Weighted Anderson clusters for a spin-½ Heisenberg strip with four sites and five squares per cell

Each cell n ∈ ℤ has spins aₙ, bₙ, cₙ and dₙ of length ½ (ħ = 1), and

H = Σₙ [aₙ·bₙ + aₙ·cₙ + dₙ·bₙ₊₁ + bₙ·dₙ + cₙ·aₙ₊₁ + bₙ·aₙ₊₁ + cₙ·dₙ].

Bound the ground-state energy per cell, e, by sharing each coupling among its copies in a finite cluster, equally and then optimally.

Gaps and percentage ranges come from the printed, rounded bounds, and the ranges are rounded outwards (lower ends down, upper ends up).

If the translates of K add up to H, then e is at least K's lowest level. All bounds are verified and rounded outwards. On the consecutive sites b₁, c₁, d₁, a₂, b₂, c₂ (written b₁…c₂), equal shares give

K = a₂·b₂ + a₂·c₂ + d₁·b₂ + b₁·d₁ + c₁·a₂ + b₁·a₂ + c₁·d₁.

The sectors of K begin at −2.25 for total spin 0 (5 multiplets), −2.723 for 1 (9), −1.007 for 2 (5) and 1.75 for 3 (1). The lowest is a root of 64λ³ + 240λ² + 172λ − 19. So e ≥ −2.723.

On b₁…d₂, equal shares give

K = a₂·b₂ + a₂·c₂ + d₁·b₂ + (1/2) (b₁·d₁ + b₂·d₂ + c₁·d₁ + c₂·d₂) + c₁·a₂ + b₁·a₂.

The sectors of K begin at −2.7532 for total spin ½ (14 multiplets), −2.221 for 3/2 (14), −0.904 for 5/2 (6) and 1.75 for 7/2 (1). So e ≥ −2.754.

The lowest multiplet has ⟨b₁·d₁⟩ = −0.364 and ⟨b₂·d₂⟩ = −0.336; ⟨c₁·d₁⟩ = −0.36 and ⟨c₂·d₂⟩ = −0.55. To first order, moving part of a positive coupling to a copy with a higher mean raises the level, though the joint optimum need not follow this for every copy. Optimizing and rounding gives

K = a₂·b₂ + a₂·c₂ + d₁·b₂ + 0.8 b₁·d₁ + 0.2 b₂·d₂ + c₁·a₂ + b₁·a₂ + 0.9 c₁·d₁ + 0.1 c₂·d₂.

The sectors of K begin at −2.717 for total spin ½, −2.550 for 3/2, −0.958 for 5/2 and 1.75 for 7/2. So e ≥ −2.717.

Matrix-product states of bond dimension χ give e ≤ −2.210 (χ = 2), −2.475 (χ = 4), −2.522 (χ = 8) and −2.530 (χ = 16 to 48). For 13 of the 31 clusters tried, picked by their results, the table has the lower bound with equal shares, that level's total spin, and the bound with optimized shares. A gap is the distance to −2.530 as a fraction of |e| ≈ 2.530.

cluster | spins | states | equal shares | total spin | gap | optimized | gap | time
b₁…c₂ | 6 | 64 | −2.723 | 1 | 7.6% | −2.723 | 7.6% | 0.01 s
b₁…d₂ | 7 | 128 | −2.754 | ½ | 8.9% | −2.717 | 7.4% | 0.04 s
d₁…c₃ | 8 | 256 | −2.698 | 0 | 6.6% | −2.695 | 6.5% | 0.06 s
a₁…a₃ | 9 | 512 | −2.726 | ½ | 7.7% | −2.636 | 4.2% | 0.1 s
a₁…b₃ | 10 | 1024 | −2.764 | 0 | 9.2% | −2.630 | 4.0% | 0.2 s
b₁…c₃ | 10 | 1024 | −2.642 | 1 | 4.4% | −2.595 | 2.6% | 0.2 s
c₁…d₃ | 10 | 1024 | −2.756 | 0 | 8.9% | −2.648 | 4.7% | 0.2 s
d₁…a₄ | 10 | 1024 | −2.642 | 1 | 4.4% | −2.595 | 2.6% | 0.2 s
a₁…c₃ | 11 | 2048 | −2.677 | ½ | 5.8% | −2.592 | 2.5% | 0.2 s
d₁…c₄ | 12 | 4096 | −2.623 | 0 | 3.7% | −2.591 | 2.4% | 0.4 s
a₁…a₄ | 13 | 8192 | −2.656 | ½ | 5.0% | −2.575 | 1.8% | 0.9 s
b₁…c₄ | 14 | 16384 | −2.606 | 1 | 3.0% | −2.561 | 1.2% | 2 s
d₁…a₅ | 14 | 16384 | −2.606 | 1 | 3.0% | −2.561 | 1.2% | 3 s

So −2.561 ≤ e ≤ −2.530. The lower bound comes from the row d₁…a₅, whose shares are listed below. Optimized, b₁…c₃ already beats the −2.606 of 14 spins with equal shares. The cluster c₁…d₃, which cuts a₁·c₁, b₁·d₁, b₁·a₂ on the left and d₃·b₄, c₃·a₄, b₃·a₄ on the right, leaves an optimized gap of 0.118, which is 1.8 times the 0.065 of b₁…c₃, which cuts a₁·b₁, a₁·c₁, d₀·b₁ on the left and b₃·d₃, c₃·a₄, b₃·a₄, c₃·d₃ on the right.

On d₁…a₅, the rounded shares below, listed from left to right, prove e ≥ −2.561. At the optimum, some state of the lowest level gives all copies of a term one mean. The means are uncertified.

term | copies' means at equal shares | new shares | common mean at the optimum | trial state
aₙ·bₙ | −0.39, −0.36, −0.33 | 0.12, 0.52, 0.36 | −0.363 | −0.376
aₙ·cₙ | −0.46, −0.35, −0.31 | 0.14, 0.53, 0.33 | −0.355 | −0.354
dₙ·bₙ₊₁ | −0.40, −0.35, −0.31 | 0.16, 0.48, 0.36 | −0.354 | −0.354
bₙ·dₙ | −0.35, −0.36, −0.40 | 0.29, 0.52, 0.19 | −0.364 | −0.353
cₙ·aₙ₊₁ | −0.34, −0.37, −0.45 | 0.42, 0.49, 0.09 | −0.365 | −0.353
bₙ·aₙ₊₁ | −0.30, −0.32, −0.40 | 0.37, 0.48, 0.15 | −0.318 | −0.297
cₙ·dₙ | −0.40, −0.43, −0.45 | 0.35, 0.53, 0.12 | −0.441 | −0.443

The classical energy is −1.75, so fluctuations deepen it by 44.5 to 46.4%. Linear spin-wave theory gives −2.4515, above [−2.561, −2.530].

With coupling J on cₙ·dₙ, the cluster b₁…d₂ has these rounded best shares. The upper bounds use χ ≤ 16.

J | equal-share bound | shares of bₙ·dₙ | cₙ·dₙ | e ≥ | e ≤
0.25 | −2.454 | 0.6, 0.4 | 0.3, −0.05 | −2.440 | −2.244
0.5 | −2.543 | 0.75, 0.25 | 0.5, 0 | −2.523 | −2.328
1.5 | −2.997 | 0.75, 0.25 | 1.25, 0.25 | −2.952 | −2.768
2 | −3.266 | 1, 0 | 1.75, 0.25 | −3.216 | −3.036